Bounds on ⟨1/r₁₂⟩ and ⟨1/r₂⟩ in the lowest S state of charges −1, −1, +3 with masses 4, 1, ∞

Particles 1, 2 and 3 have charges −1, −1, +3 and masses 4, 1, ∞, and move in continuous space. With ħ = 1,
H = p₁²/8 + p₂²/2 − 3/r₁ − 3/r₂ + 1/r₁₂,
where r₁ and r₂ are measured from particle 3.
The S sector has L = 0 and even parity. Enclose ⟨1/r₁₂⟩ and ⟨1/r₂⟩ in the lowest S state of the exact problem.

Bounds and intervals are rounded outwards (lower ends down, upper ends up). Percentages come from the printed bounds.

Let E(h) be the sector's lowest level for H + hO. The exact state of H is a trial function for it, so E(h) ≤ E(0) + h⟨O⟩, and for h > 0
(E(h) − E(0))/h ≤ ⟨O⟩ ≤ (E(0) − E(−h))/h.
Both sides need lower bounds on E(±h), but only an upper bound on E(0), which Rayleigh–Ritz gives. The lower bounds are Temple's E ≥ ⟨H⟩ − σ²/(ρ − ⟨H⟩), with σ² the variance of Lehmann's optimal function. The number ρ bounds the second level of H ± hO from below. It comes from a comparison atom with a fixed centre, by Bazley's projection, which replaces 1/r₁₂ by the inverse of the matrix of r₁₂ on a few hydrogenic states. If each energy is enclosed to within δ, then for small h the interval's width is about |E″|h + 2δ/h, and the two errors balance at h = √(2δ/|E″|).

O = 1/r₁₂ in the S state. The functions are
ψ = P(Ω) exp(−12r₁ − 3.4r₂) + P(Ω − 1) exp(−20r₁ − 20r₂),
where each P(n) is any polynomial of degree n in r₁, r₂, r₁₂ (absent for n < 0).
h | ⟨O⟩ at Ω = 3 (30 terms, 0.3 s) | ⟨O⟩ at Ω = 4 (55 terms, 1 s) | ⟨O⟩ at Ω = 6 (140 terms, 9 s)
0.1 | [1.90, 2.08] | [1.953, 2.050] | [1.960, 2.045]
0.03 | [1.83, 2.15] | [1.968, 2.035] | [1.989, 2.016]
0.01 | [1.56, 2.43] | [1.93, 2.07] | [1.997, 2.008]
0.003 | [0.5, 3.5] | [1.79, 2.21] | [1.997, 2.008]
0.001 | [−2.3, 6.3] | [1.3, 2.7] | [1.990, 2.015]
0.0003 | [−13, 17] | [−0.1, 4.1] | [1.964, 2.041]
At h = −0.003, H + hO = 0.125p₁² + 0.5p₂² − 3/r₁ − 3/r₂ + 0.997/r₁₂. Without the repulsion its second level is 1s2s at −19.125, and projecting on 7 states gives −18.582, which rounds down to ρ = −18.59. The last column's entry at h = 0.003 comes from E(−0.003) ≥ −20.1042332, E(0) ≤ −20.0982099 and E(0.003) ≥ −20.0922173, and the others likewise from bounds that aren't shown. The Ritz functions themselves give ⟨O⟩ = 2.006, 2.003 and 2.003, uncertified. Second differences of Ritz values give |E″| ≈ 0.84, so the balance predicts h ≈ 0.038 at Ω = 4 (δ = 6.0e-4) and h ≈ 0.0051 at Ω = 6 (δ = 1.1e-5), and is quoted only where it fits the table.

O = 1/r₂ in the S state.
h | ⟨O⟩ at Ω = 3 (30 terms, 0.3 s) | ⟨O⟩ at Ω = 4 (55 terms, 1 s) | ⟨O⟩ at Ω = 6 (140 terms, 9 s)
0.1 | [2.02, 2.23] | [2.06, 2.19] | [2.07, 2.19]
0.03 | [1.96, 2.29] | [2.089, 2.163] | [2.109, 2.143]
0.01 | [1.68, 2.56] | [2.05, 2.20] | [2.119, 2.133]
0.003 | [0.6, 3.6] | [1.92, 2.34] | [2.120, 2.132]
0.001 | [−2.2, 6.5] | [1.5, 2.8] | [2.114, 2.139]
0.0003 | [−13, 17] | [0.1, 4.2] | [2.087, 2.165]
At h = −0.003, H + hO = 0.125p₁² + 0.5p₂² − 3/r₁ − 3.003/r₂ + 1/r₁₂. Without the repulsion its second level is 1s2s at −19.127, and projecting on 7 states gives −18.582, which rounds down to ρ = −18.59. The last column's entry at h = 0.003 comes from E(−0.003) ≥ −20.1046050, E(0) ≤ −20.0982099 and E(0.003) ≥ −20.0918478, and the others likewise from bounds that aren't shown. The Ritz functions themselves give ⟨O⟩ = 2.130, 2.126 and 2.126, uncertified. Second differences of Ritz values give |E″| ≈ 1.1, so the balance predicts h ≈ 0.088 at Ω = 3 (δ = 0.0043), h ≈ 0.033 at Ω = 4 (δ = 6.0e-4) and h ≈ 0.0045 at Ω = 6 (δ = 1.1e-5).

What follows, from the best two ends in each table.
1.997 ≤ ⟨1/r₁₂⟩ ≤ 2.008, a width of 0.55% of its midpoint. By Jensen's inequality ⟨r₁₂⟩ ≥ 0.498.
2.120 ≤ ⟨1/r₂⟩ ≤ 2.132, a width of 0.56% of its midpoint. By Jensen's inequality ⟨r₂⟩ ≥ 0.469.